4-state Potts model on the centred square lattice, with J₁, J₂, J₂′ and J₃

The infinite centred square lattice consists of the integer points (x, y), of type A where x + y is even and B where it is odd, with metric R² = x² + y². Each site has one of 4 colours s, and H = Σ J δ(sᵢ, sⱼ), counting each pair once, with couplings labelled by symmetry class.

class | R² | example | pairs per site
1 | 1 | (0,0) to (1,0), A–B | 2
2 | 2 | (0,0) to (1,1), A–A | 1
2′ | 2 | (1,0) to (0,1), B–B | 1
3 | 4 | (0,0) to (2,0), A–A | 1

Bound the ground-state energy per site, E₀, for (J₁, J₂, J₂′, J₃) = (−5, 3, 2, 1), (5, 3, 1, 3), (5, 5, 3, 4) and (4, 2, 3, 2).

With spatial averages P = ⟨δ(sᵢ, sⱼ)⟩, the energy per site is E = 2J₁P₁ + J₂P₂ + J₂′P₂′ + J₃P₃. An inequality that holds in every state of a small cluster can be averaged over all the cluster's symmetry images. That makes it a linear constraint on these moments in any configuration, periodic or not. Below, a, b, c, … are the values on a cluster's sites, in order, and brackets give the classes of their pairs. Each step adds a constraint that the last optimum violates, and minimizes E again. The steps were picked from a wider search, with the final certificate known.

For (−5, 3, 2, 1), E = −10P₁ + 3P₂ + 2P₂′ + P₃. Term by term, E ≥ −10 at the moments (P₁, P₂, P₂′, P₃) = (1, 0, 0, 0).
On the right triangle a (0,0), b (1,0), c (1,1) [ab, bc in class 1; ac in 2], weights 1, −1, 1 give ⟨Σ N²⟩ = 3 − 4P₁ + 2P₂ ≥ 1, or L₁ = 1 − 2P₁ + P₂ ≥ 0. Here N is the total weight of the sites of one colour, and 4 integers with a given sum have the least Σ N² when as equal as possible. It was −1 at the last optimum; now linear programming gives E ≥ −7 at (1, 1, 0, 0).
On the right triangle a (0,0), b (1,0), c (0,1) [ab, ac in 1; bc in 2′], weights −1, 1, 1 give ⟨Σ N²⟩ = 3 − 4P₁ + 2P₂′ ≥ 1, or L₂ = 1 − 2P₁ + P₂′ ≥ 0. It was −1; now E ≥ −5 at (1, 1, 1, 0).
On (0,0), (1,0), (2,0) [ab, bc in 1; ac in 3], weights 1, −1, 1 give ⟨Σ N²⟩ = 3 − 4P₁ + 2P₃ ≥ 1, or L₃ = 1 − 2P₁ + P₃ ≥ 0. It was −1, but (1/2, 0, 0, 0) still reaches −5.
On a (0,0), b (1,0), c (2,0), d (1,1) [ab, bc, bd in 1; ad, cd in 2; ac in 3], weights 1, −1, 1, 1 give ⟨Σ N²⟩ = 4 − 6P₁ + 4P₂ + 2P₃ ≥ 1+1, or L₄ = 1 − 3P₁ + 2P₂ + P₃ ≥ 0. It was −1/2; now E ≥ −14/3 at (2/3, 1/3, 1/3, 1/3).
On the centred square a (1,−1), b (0,0), c (1,0), d (2,0), e (1,1) [ac, bc, cd, ce in 1; ab, ad, be, de in 2; ae, bd in 3], weights 1, 1, −2, 1, 1 give ⟨Σ N²⟩ = 8 − 16P₁ + 8P₂ + 4P₃ ≥ 1+1, or L₅ = 3 − 8P₁ + 4P₂ + 2P₃ ≥ 0. It was −1/3; now E ≥ −9/2 at (3/4, 1/2, 1/2, 1/2).
The certificate is E + 9/2 = L₁ + 2L₂ + (1/2)L₅, in which no term is negative. From above, a search of periodic cells suggests colour 1 where y ≡ 0 mod 3; colour 2 for 1; otherwise colour 3 (6-site cell). Per cell 6 of 12, 0 of 6, 0 of 6 and 3 of 6 pairs are alike, and the moments are (1/2, 0, 0, 1/2), so E₀ = −9/2.
Relative to the ordering energy (a uniformly random configuration’s energy minus this one’s), −1 + 9/2 = 7/2, the gap went 157%, 71%, 14%, 14%, 4.8%, 0, and dropping one constraint reopens it to 7.1% (L₁), 43% (L₂) or 4.8% (L₅). The simpler choice of colour 1 where x ≡ 0 mod 2; otherwise colour 2 (4-site √2×√2 cell) has moments (1/2, 0, 0, 1), so the certificate's nonzero term is L₅ = 1, and it lies (1/2)·1 = 1/2 above the lower bound.

For (5, 3, 1, 3), E = 10P₁ + 3P₂ + P₂′ + 3P₃. With L₁ to L₅, E ≥ 0 at (0, 0, 0, 0).
On the sites of L₅, unit weights give ⟨Σ N²⟩ = 5 + 8P₁ + 8P₂ + 4P₃ ≥ 4+1+1+1, or L₆ = −1 + 4P₁ + 4P₂ + 2P₃ ≥ 0. It was −1; now E ≥ 3/4 at (0, 1/4, 0, 0).
On a (0,0), b (1,0), c (2,0), d (1,2) [ab, bc in 1; ac in 3; bd in a further class 3′, with R² = 4; ad, cd in a further class 4, with R² = 5], weights 1, 1, 1, −1 give ⟨Σ N²⟩ = 4 + 4P₁ + 2P₃ − 2P₃′ − 4P₄ ≥ 1+1, or 1 + 2P₁ + P₃ − P₃′ − 2P₄ ≥ 0. On a (0,0), b (1,0), c (2,0), d (0,1), e (1,1), f (2,1) [ab, ad, bc, be, cf, de, ef in 1; ae, ce in 2; bd, bf in 2′; ac in 3; df in 3′; af, cd in 4], unit weights give ⟨Σ N²⟩ = 6 + 14P₁ + 4P₂ + 4P₂′ + 2P₃ + 2P₃′ + 4P₄ ≥ 4+4+1+1, or −2 + 7P₁ + 2P₂ + 2P₂′ + P₃ + P₃′ + 2P₄ ≥ 0. Adding these two cancels P₃′ and P₄ and leaves L₇ = −1 + 9P₁ + 2P₂ + 2P₂′ + 2P₃ ≥ 0. It was −1/2; now E ≥ 1 at (0, 1/4, 1/4, 0).
The certificate is E − 1 = (1/2)L₆ + (1/2)L₇ + (7/2)P₁ + P₃. Take colour 1 where 3x − y ≡ 0, 5, 7 mod 12; colour 2 for 4, 9, 11; colour 3 for 1, 3, 8; otherwise colour 4 (12-site cell). Per cell 0 of 24, 3 of 12, 3 of 12 and 0 of 12 pairs are alike, which matches the optimum, so E₀ = 1.
Relative to the ordering energy, 17/4 − 1 = 13/4, the gap went 31%, 7.7%, 0, and dropping one constraint reopens it to 15% (L₆) or 7.7% (L₇). For general couplings the multipliers are (J₂ − J₂′)/4 on L₆, J₂′/2 on L₇, (4J₁ − 2J₂ − 7J₂′)/2 on P₁ and (2J₃ − J₂ − J₂′)/2 on P₃. Varying J₂′ alone, the proof holds for 0 ≤ J₂′ ≤ 2. Below 0 the structure is beaten by colour 1 at (0,0); colour 2 at (1,3); colour 3 at (1,1), (0,2); otherwise colour 4, with periods (2,2), (2,−2) (8-site 2×2 cell), with moments (0, 1/4, 1, 0).

For (5, 5, 3, 4), E = 10P₁ + 5P₂ + 3P₂′ + 4P₃. With L₁ to L₇, E ≥ 45/28 at (1/14, 5/28, 0, 0).
On a (0,0), b (1,0), c (2,0), d (0,1), e (1,1), f (2,1), g (0,2), k (1,2), l (2,2), with [ab] for δ(a, b), add these lines, whose means follow the arrows:
  [ab] + [ad] + [bc] + [be] + [cf] + [de] + [dg] + [ef] + [ek] + [fl] + [gk] + [kl] → 12P₁
  [ae] + [ce] + [eg] + [el] → 4P₂
  [bd] + [bf] + [dk] + [fk] → 4P₂′
  [ac] + [ag] + [cl] + [gl] → 4P₃
Over 4⁹ states the least sum is 2, so L₈ = −1 + 6P₁ + 2P₂ + 2P₂′ + 2P₃ ≥ 0. It was −3/14; now E ≥ 15/8 at (1/8, 1/8, 0, 0).
The certificate is E − 15/8 = (5/8)L₆ + (5/4)L₈ + (1/2)P₂′ + (1/4)P₃. Take colour 1 at (1,−2), (−2,−1), (3,−1), (0,0), (1,0), (4,1), (5,1), (−1,2), (2,2), (1,3), (4,3), (−2,4), (−1,4), (2,5), (3,5), (0,6); colour 2 at (0,−3), (2,−3), (0,−2), (−1,−1), (2,−1), (−1,0), (4,0), (5,0), (1,1), (−2,2), (3,2), (0,3), (5,3), (2,4), (−1,5), (1,6); colour 3 at (0,−4), (1,−4), (−1,−2), (2,−2), (1,−1), (−2,0), (0,1), (2,1), (3,1), (0,2), (5,2), (−1,3), (2,3), (0,5), (1,5), (0,7); otherwise colour 4, with periods (8,0), (4,8) (64-site cell). Per cell 16 of 128, 8 of 64, 0 of 64 and 0 of 64 pairs are alike, which matches the optimum, so E₀ = 15/8.
Relative to the ordering energy, 11/2 − 15/8 = 29/8, the gap went 7.4%, 0, and dropping one constraint reopens it to 10% (L₆) or 7.4% (L₈). As P₂ = 1/8 + (3/8)L₆ − (1/4)L₈ + (1/2)P₂′ − (1/4)P₃, any configuration within ε of E₀ has 1/8 − ε ≤ P₂ ≤ 1/8 + ε.

For (4, 2, 3, 2), E = 8P₁ + 2P₂ + 3P₂′ + 2P₃. With L₁ to L₈, E ≥ 1 at (0, 0, 0, 1/2).
The certificate is E − 1 = L₈ + 2P₁ + P₂′. Take colour 1 at (0,0), (1,1); colour 2 at (1,0), (1,2); colour 3 at (0,2), (1,3); otherwise colour 4, with periods (2,2), (2,−2) (8-site 2×2 cell). Per cell 0 of 16, 4 of 8, 0 of 8 and 0 of 8 pairs are alike, and the moments are (0, 1/2, 0, 0), so E₀ = 1.
Relative to the ordering energy, 15/4 − 1 = 11/4, dropping one constraint reopens the gap to 2.6% (L₈). The simpler choice of colour 1 at (1,0); colour 2 at (0,1); colour 3 at (0,0); otherwise colour 4, with periods (2,0), (0,2) (4-site √2×√2 cell) has moments (0, 0, 0, 1), so the certificate's nonzero term is L₈ = 1, and it lies 1 above the lower bound.

The searches whose results were kept took 1 s.